Three strictly correlated electrons in a dot of 10 squares

In the continuous plane, the density ρ is constant on unit squares, listed with their lowest corners: A (0,0) 0.9, B (1,0) 0.4, C (2,0) 0.2, D (0,1) 0.3, E (1,1) 0.2, F (2,1) 0.2, G (3,1) 0.2, H (0,2) 0.2, J (1,2) 0.2, K (2,2) 0.2. Pairs at distance d repel with w = 1/d. V is the least mean repulsion of any plan, a joint distribution of the 3 positions with density ρ.

Bounds on V are rounded outwards (lower ones down, upper ones up). Gaps come from the printed numbers.

With ∫rρ = (4.1, 3.6) and ∫r²ρ = 15.00, the mean d² of a pair is at most (15.00 − 29.77/3) ≈ 5.08, which would need a fixed centre of mass. As w is falling and convex in d², V ≥ 1.331.

A plan on cell centres becomes a continuous one, with the same distances, when all particles slide together across their cells. This one gives V ≤ 1.695:
probability | cells | d² | repulsion, rounded
0.2 | ABJ | 1, 5, 4 | 1.000 + 0.447 + 0.500 = 1.947
0.1 | ABK | 1, 8, 5 | 1.000 + 0.354 + 0.447 = 1.801
0.2 | ACH | 4, 4, 8 | 0.500 + 0.500 + 0.354 = 1.354
0.2 | ADF | 1, 5, 4 | 1.000 + 0.447 + 0.500 = 1.947
0.2 | AEG | 2, 10, 4 | 0.707 + 0.316 + 0.500 = 1.523
0.1 | BDK | 2, 5, 5 | 0.707 + 0.447 + 0.447 = 1.601

For a lower bound, take any plan and round each coordinate up or down at random, independently and without bias, to a mesh of spacing h. That adds a variance of h²/6 on average, so if w″ ≤ κ the repulsion rises by at most κh²/6 for each pair and axis, or κh² in all. Lowering 1/d to (3c² − d²)/(2c³) for d < c makes κ = 2/c³. Whatever the plan, each cell's weight goes equally to its corners, giving node occupations m. So for any potential u on the nodes, the rounded plan costs at least the mesh bound, Σmu + min(repulsion − Σu), minimized over all their configurations. For h = 1 and c = 2.2, with an optimal u rounded:
y = 0, x = 0, 1, 2, 3: m = 0.225, 0.325, 0.15, 0.05; u = 0.338, 0.496, 0.402, 0.207
y = 1, x = 0, 1, 2, 3, 4: m = 0.3, 0.45, 0.25, 0.15, 0.05; u = 0.496, 0.666, 0.59, 0.318, 0.034
y = 2, x = 0, 1, 2, 3, 4: m = 0.125, 0.225, 0.2, 0.15, 0.05; u = 0.402, 0.573, 0.509, 0.254, 0
y = 3, x = 0, 1, 2, 3: m = 0.05, 0.1, 0.1, 0.05; u = 0.19, 0.301, 0.254, 0.075
Rounded down, Σmu is 1.3411 and the minimum is −0.0190, with particles at (0, 1), (2, 1) and (2, 2).

Finer meshes, with upper bounds from sliding plans across cells of side h (the best of which stands for V in gap/V), give
h | nodes | c | mesh bound | κh², rounded up | V ≥ | V ≤ | gap/V | time
1 | 18 | 2.2 | 1.322 | 0.188 | 1.134 | 1.695 | 37% | 0.02 s
1/2 | 55 | 1.8 | 1.438 | 0.086 | 1.352 | 1.558 | 14% | 0.04 s
1/3 | 112 | 1.6 | 1.476 | 0.055 | 1.421 | 1.534 | 7.4% | 0.2 s
1/4 | 189 | 1.6 | 1.480 | 0.031 | 1.449 | 1.527 | 5.1% | 0.7 s
1/6 | 403 | 1.5 | 1.494 | 0.017 | 1.477 | 1.522 | 3.0% | 8 s

Averages over the finest plan (uncertified):
one electron in | the others' centre | nearest neighbour
A, around (0.5, 0.5) | (1.8, 1.5) | 1.5
B, around (1.5, 0.5) | (1.2, 1.6) | 1.5
C, around (2.5, 0.5) | (0.8, 1.5) | 1.9
D, around (0.5, 1.5) | (1.8, 1.0) | 1.5
E, around (1.5, 1.5) | (1.5, 0.9) | 1.6
F, around (2.5, 1.5) | (0.6, 1.0) | 1.9
G, around (3.5, 1.5) | (0.8, 1.0) | 2.5
H, around (0.5, 2.5) | (1.5, 0.8) | 2.0
J, around (1.5, 2.5) | (1.3, 0.6) | 2.0
K, around (2.5, 2.5) | (0.8, 0.7) | 2.2